Two strictly correlated electrons in a dot of 8 squares

In the continuous plane, the density ρ is constant on unit squares, listed with their lowest corners: A (0,0) 0.05, B (1,0) 0.1, C (2,1) 0.25, D (3,1) 0.6, E (0,2) 0.6, F (1,2) 0.15, G (2,2) 0.15, H (1,3) 0.1. Pairs at distance d repel with w = 1/d. V is the least mean repulsion of any plan, a joint distribution of the 2 positions with density ρ.

Bounds on V are rounded outwards (lower ones down, upper ones up). Gaps come from the printed numbers.

With ∫rρ = (3.95, 3.95) and ∫r²ρ ≈ 19.933, the mean d² of a pair is at most about 2(19.933 − 31.205/2) = 8.661, which would need a fixed centre of mass. As w is falling and convex in d², V ≥ 0.339.

A plan on cell centres becomes a continuous one, with the same distances, when all particles slide together across their cells. This one gives V ≤ 0.384:
probability | cells | d² | repulsion, rounded
0.05 | AG | 8 | 0.354
0.1 | BG | 5 | 0.447
0.15 | CE | 5 | 0.447
0.1 | CH | 5 | 0.447
0.45 | DE | 10 | 0.316
0.15 | DF | 5 | 0.447

For a lower bound, take any plan and round each coordinate up or down at random, independently and without bias, to a mesh of spacing h. That adds a variance of h²/6 on average, so if w″ ≤ κ the repulsion rises by at most κh²/6 for each pair and axis, or κh²/3 in all. Lowering 1/d to (3c² − d²)/(2c³) for d < c makes κ = 2/c³. Whatever the plan, each cell's weight goes equally to its corners, giving node occupations m. So for any potential u on the nodes, the rounded plan costs at least the mesh bound, Σmu + min(repulsion − Σu), minimized over all their configurations. For h = 1 and c = 2.8, with an optimal u rounded:
y = 0, x = 0, 1, 2: m = 0.0125, 0.0375, 0.025; u = 0, 0.061, 0.078
y = 1, x = 0, 1, 2, 3, 4: m = 0.0125, 0.0375, 0.0875, 0.2125, 0.15; u = 0.039, 0.137, 0.189, 0.15, 0.074
y = 2, x = 0, 1, 2, 3, 4: m = 0.15, 0.1875, 0.1375, 0.25, 0.15; u = 0.056, 0.154, 0.224, 0.189, 0.091
y = 3, x = 0, 1, 2, 3: m = 0.15, 0.2125, 0.1, 0.0375; u = 0.039, 0.115, 0.167, 0.128
y = 4, x = 1, 2: m = 0.025, 0.025; u = 0.039, 0.056
Rounded down, Σmu is 0.2525 and the minimum is 0.0877, with particles at (2, 2) and (2, 2).

Finer meshes, with upper bounds from sliding plans across cells of side h (the best of which stands for V in gap/V), give
h | nodes | c | mesh bound | κh²/3, rounded up | V ≥ | V ≤ | gap/V | time
1 | 19 | 2.8 | 0.340 | 0.031 | 0.309 | 0.384 | 21% | 0.02 s
1/2 | 53 | 2.6 | 0.3548 | 0.0095 | 0.3453 | 0.3699 | 6.7% | 0.02 s
1/3 | 103 | 2.5 | 0.3585 | 0.0048 | 0.3537 | 0.3675 | 3.8% | 0.03 s
1/4 | 169 | 2.5 | 0.3592 | 0.0027 | 0.3565 | 0.3664 | 2.7% | 0.07 s
1/6 | 349 | 2.4 | 0.3611 | 0.0014 | 0.3597 | 0.3654 | 1.6% | 0.2 s
1/8 | 593 | 2.3 | 0.3625 | 0.0009 | 0.3616 | 0.3650 | 0.93% | 0.6 s

Averages over the finest plan (uncertified):
one electron in | its partner's position | distance
A, around (0.5, 0.5) | (2.5, 2.2) | 2.7
B, around (1.5, 0.5) | (2.4, 2.8) | 2.5
C, around (2.5, 1.5) | (0.7, 2.9) | 2.6
D, around (3.5, 1.5) | (0.9, 2.4) | 2.9
E, around (0.5, 2.5) | (3.2, 1.6) | 2.9
F, around (1.5, 2.5) | (3.7, 1.2) | 2.6
G, around (2.5, 2.5) | (1.2, 0.6) | 2.6
H, around (1.5, 3.5) | (2.3, 1.2) | 2.5